Ground-state bootstrap of an anharmonic well in a magnetic field

A spinless particle of unit mass and charge moves in ℝ², with ħ = 1, in a uniform field B = 2 across the plane. H = ½(p − A)² + V, with A = ½B(−y, x) and
  V = (x² + y²) + 0.1(x² + y²)² + 0.5x²y² + x².
Bound the ground energy E₀ on both sides.

Bounds, including those on trial energies, are rounded outwards (lower ones down, upper ones up). Widths, growth factors and percentages come from the printed numbers, and keep two significant digits.

Expanded,
  H = 0.5p_x² + 0.5p_y² − xp_y + yp_x + 0.1x⁴ + 0.7x²y² + 0.1y⁴ + 2.5x² + 1.5y².
Means are averaged over the symmetries (x, y) → (−x, −y); y → −y with complex conjugation. The equations of motion are
  i[H, x] = p_x + y
  i[H, y] = p_y − x
  i[H, p_x] = p_y − 0.4x³ − 1.4xy² − 5x
  i[H, p_y] = −p_x − 1.4x²y − 0.4y³ − 3y
and stationarity gives
  O = xy: ⟨xp_y⟩ + ⟨yp_x⟩ − ⟨x²⟩ + ⟨y²⟩ = 0
  O = xp_x: ⟨p_x²⟩ + ⟨xp_y⟩ + ⟨yp_x⟩ − 0.4⟨x⁴⟩ − 1.4⟨x²y²⟩ − 5⟨x²⟩ = 0
  O = yp_y: ⟨p_y²⟩ − ⟨xp_y⟩ − ⟨yp_x⟩ − 1.4⟨x²y²⟩ − 0.4⟨y⁴⟩ − 3⟨y²⟩ = 0
No operator lowers the ground energy, so ⟨O†[H, O]⟩ ≥ 0:
  O = x − iy: −⟨xp_y⟩ + ⟨yp_x⟩ + ⟨x²⟩ + ⟨y²⟩ + 1 ≥ 0
  O = p_x + ip_y: −⟨p_x²⟩ − ⟨p_y²⟩ + 0.4⟨x³p_y⟩ − 1.4⟨x²yp_x⟩ + 1.4⟨xy²p_y⟩ − 0.4⟨y³p_x⟩ + 5⟨xp_y⟩ − 3⟨yp_x⟩ + 1.3⟨x²⟩ + 1.3⟨y²⟩ + 4 ≥ 0
  O = p_x − ip_y: ⟨p_x²⟩ + ⟨p_y²⟩ − 0.4⟨x³p_y⟩ + 1.4⟨x²yp_x⟩ − 1.4⟨xy²p_y⟩ + 0.4⟨y³p_x⟩ − 5⟨xp_y⟩ + 3⟨yp_x⟩ + 1.3⟨x²⟩ + 1.3⟨y²⟩ + 4 ≥ 0
  O = p_x − ix: −⟨p_x²⟩ + ⟨xp_y⟩ − ⟨yp_x⟩ − 0.4⟨x⁴⟩ − 1.4⟨x²y²⟩ − 4.4⟨x²⟩ + 0.7⟨y²⟩ + 3 ≥ 0
  O = p_y − iy: −⟨p_y²⟩ + ⟨xp_y⟩ − ⟨yp_x⟩ − 1.4⟨x²y²⟩ − 0.4⟨y⁴⟩ + 0.7⟨x²⟩ − 2.4⟨y²⟩ + 2 ≥ 0
Products of x and p are Weyl-ordered.

The lowest Landau level and V ≥ 0 give E₀ ≥ 1. With mixed moments, H equals 2 + 0.50792x²y² + Σ v†Gv, where the positive pivots of G's Gaussian elimination show that it is a sum of squares:
  v = (y², x², 1), G = [0.1, 0.09604, −0.05; 0.09604, 0.1, −0.0495; −0.05, −0.0495, 0.0281], pivots ≈ 0.10, 0.0078, 0.0028
    v†Gv = 0.1x⁴ + 0.19208x²y² + 0.1y⁴ − 0.099x² − 0.1y² + 0.0281
  v = (p_y, ip_x, iy, x), G = [0.5, −0.2464, −0.8911, −0.5; −0.2464, 0.5, 0.5, 1.137; −0.8911, 0.5, 1.6, 1.034; −0.5, 1.137, 1.034, 2.599], pivots ≈ 0.50, 0.38, 0.0021, 0.0038
    v†Gv = 0.5p_x² + 0.5p_y² − xp_y + yp_x + 2.599x² + 1.6y² − 2.0281
So E₀ ≥ 2.

By themselves, squares O†O with O above weight 2 add nothing, since their leading terms can't cancel. They count in the rows that impose both ⟨O†O⟩ ≥ 0 and ⟨O†[H, O]⟩ ≥ 0. The weights are 1 for x and y and 2 for each momentum. The table has the least and greatest ⟨H⟩ that the constraints allow, for all O up to a weight, from exactly checked semidefinite duals. The width between them is relative to E₀ − min V ≈ 2.06.

constraints | free moments | lower | upper | width | seconds
squares only | 9 | 2.004 | none | — | 0.03
both, weight 2 | 7 | 2.004 | 2.128 | 0.060 | 0.05
both, weight 3 | 15 | 2.057969 | 2.0594 | 6.9×10⁻⁴ | 0.08
both, weight 4 | 24 | 2.05801397 | 2.0580158 | 8.9×10⁻⁷ | 0.2

A trial state with 46 oscillator states a mode gives E₀ ≤ 2.05801403. With constraints left out at weight 3, each bound's distance from the opposite end of the best interval, [2.05801397, 2.05801403], grows by the factor in brackets:

restriction | lower | upper
momenta appear in no product | 2.05727 (×17) | 2.114 (×40)
no O above weight 2 mixes variables | 2.033 (×560) | 2.080 (×16)
⟨O†[H, O]⟩ ≥ 0 only to weight 2, stationarity kept | 2.004 (×1200) | 2.128 (×50)
⟨O†O⟩ only to weight 2 | 2.004 (×1200) | 2.127 (×50)

With ⟨H⟩ at most the trial state's energy, the constraints bound other means, beside uncertified values.

mean of | certified at weight 3 | an optimum with squares only
L = xp_y − yp_x | [0.009843, 0.009939] | 0.013
x² + y² | [0.47936, 0.47953] | 0.51
x² − y² | [−0.06832, −0.06819] | −0.081
(x² + y²)² | [0.4564, 0.4578] | 0.26

The trial states (x + iy)ᵐ exp(−(x² + y²)/4v) have energies
  m = 0: 0.25/v + 4v + 1.3v² ≤ 2.076 at v = 0.23
  m = 1: 0.5/v − 1 + 8v + 3.9v² ≤ 3.221 at v = 0.23
At B = 0, weight 3 and a trial state put the ground energy in [1.809639, 1.809718], so the diamagnetic shift is in [0.2482959, 0.2483751]. Keeping the zero-field state adds B²⟨x² + y²⟩/8 ≈ 0.2687, which is 8.2% above the shift's upper bound. In other fields, at weight 3:

B | E₀ | ⟨xp_y − yp_x⟩
1 | [1.8744, 1.8764] | [0.0048, 0.0060]
3 | [2.33448, 2.33542] | [0.0133, 0.0144]
4 | [2.67678, 2.67741] | [0.0162, 0.0173]